CH₃ torsion in ethoxyacetylene: the A–E splitting

The CH₃ group of ethoxyacetylene (SMILES C#COCC), with the dihedral C–C–O–C near 180°, turns about its C–C bond. In cm⁻¹, on 2π-periodic functions,

H = −6.29 d²/dφ² + V, V = 1128(1 − cos 3φ)/2 − 4(1 − cos 6φ)/2.

V was fitted to MP2/def2-TZVP energies along a relaxed scan, and F = 6.29 comes from the reduced moment of inertia; the rounded numbers define H.

H mixes the waves exp(imφ) only within a class of m modulo 3. Let E_A and E_E be the lowest levels for m ≡ 0 and m ≡ 1, and bound δ = E_E − E_A. All claims are about this model, not about experiment.

Bounds, including derived ones, are rounded outwards (lower ones down, upper ones up). Widths, ratios and the difference of two Ritz values come from the printed numbers.

With c = cos 3φ, V = 560 − 564c + 4c² ≥ 0. The positive function exp(bc) has local energy Hψ/ψ = V + 56.61(bc − b²(1 − c²)). At b = 2.1 that is 310.3499 − 445.119c + 253.6501c², least at c = 0.877, so by Barta's inequality both levels are at least 115.07.

In plane waves the diagonal is 6.29m² + 562, and m is coupled to m ± 3 by −282 and to m ± 6 by 1. For E_E keep the 5 waves m = −5, −2, 1, 4, 7, whose diagonal entries are 719.25, 587.16, 568.29, 662.64, 870.21. The lowest eigenvector of this block is about (0.269, 0.562, 0.637, 0.424, 0.161), and gives E_E ≤ 132.9.

Since V ≥ 0 and E_E ≤ 132.9, on the omitted waves H − E_E is at least the diagonal matrix 6.29m² − 132.9, which is 269.66 at m = −8, 496.1 at m = 10, 628.19 at m = −11 and 930.11 at m = 13, and larger beyond. Eliminating them (a Schur complement) therefore takes at most Σₘ H_am H_mb/(6.29m² − 132.9) from the block, as a matrix in a and b. The corners lose 282²/269.66 + 1²/628.19 = 294.91 at m = −5 and 282²/496.1 + 1²/930.11 = 160.30 at m = 7; the off-diagonal entries beside them lose −1.05 and −0.568, and the diagonal loses 0.00371 at m = −2 and 0.00202 at m = 4. With 89.6 subtracted from its diagonal, the lowered block has the positive pivots 334.7, 261.7, 176.7, 126.3, 0.46. So E_E ≥ 89.6.

Keeping more waves of least |m| in each class gives (fewer than 3 do not bound δ, and are left out):

waves | E_A | E_E | δ | width/final δ | time
3 | [−1691, 191] | ≤ 195.8 | no bound | – | 5 ms
5 | [105.4, 130.9] | [89.6, 132.9] | [−42, 28] | 1600000 | 20 ms
7 | [121.4, 122.6] | [121.0, 122.9] | [−1.6, 1.5] | 71000 | 30 ms
9 | [121.936, 121.967] | [121.926, 121.984] | [−0.041, 0.048] | 2000 | 50 ms
11 | [121.94566, 121.94614] | [121.9455, 121.9467] | [−0.0007, 0.0011] | 41 | 70 ms
13 | [121.9457698, 121.9457741] | [121.945812, 121.945824] | [3.7×10⁻⁵, 5.5×10⁻⁵] | 0.41 | 90 ms
15 | [121.945770565, 121.945770589] | [121.945814432, 121.945814503] | [4.3843×10⁻⁵, 4.3938×10⁻⁵] | 0.0022 | 100 ms
17 | [121.94577056865, 121.94577056874] | [121.94581444237, 121.94581444265] | [4.387363×10⁻⁵, 4.387400×10⁻⁵] | 8.4×10⁻⁶ | 100 ms

With 3 waves the omitted floor, 157.25 at |m| = 5, is not above the rounded upper bound 195.8, so E_E has no Schur bound. Barta's bound misses E_A by 6.9, or 160000 times δ, and the Schur bound overtakes it with 7 waves. The two levels' brackets separate with 13 waves. The difference of two Ritz values is no bound: with 11 waves it is 0.00056. For ethoxyacetylene the splitting is 1.3152 to 1.3154 MHz, 6.98×10⁻⁶ of the free rotor's value 6.29 cm⁻¹.

Changing one thing at a time:

change | waves | E_A | δ | lower end/4.387363×10⁻⁵
CD₃ (F = 3.65) | 21 | [93.547, 93.548] | [1.476×10⁻⁷, 1.477×10⁻⁷] | 0.00336
CT₃ (F = 2.76) | 25 | [81.580, 81.581] | [4.147×10⁻⁹, 4.148×10⁻⁹] | 9.45×10⁻⁵
cos 6φ term dropped | 17 | [122.70, 122.71] | [4.27077×10⁻⁵, 4.27083×10⁻⁵] | 0.973
coefficient 1128 lowered to 960 | 17 | [112.09, 112.10] | [0.0001544, 0.0001545] | 3.52
coefficient 1128 raised to 1300 | 19 | [131.28, 131.29] | [1.316×10⁻⁵, 1.317×10⁻⁵] | 0.300

Without the term in cos 6φ H is Mathieu's operator with q = 1128/56.61 ≈ 19.9258. The deep-well formula 339.66·√(2/π)·q^(3/4)·exp(−4√q) gives 4.499×10⁻⁵, which is 1.05 times the certified 4.27077×10⁻⁵.

Gaps and ratios use the printed bounds unless stated. Intermediate decimals and uncertified values are each rounded from full precision. The final splitting is the row with 17 waves.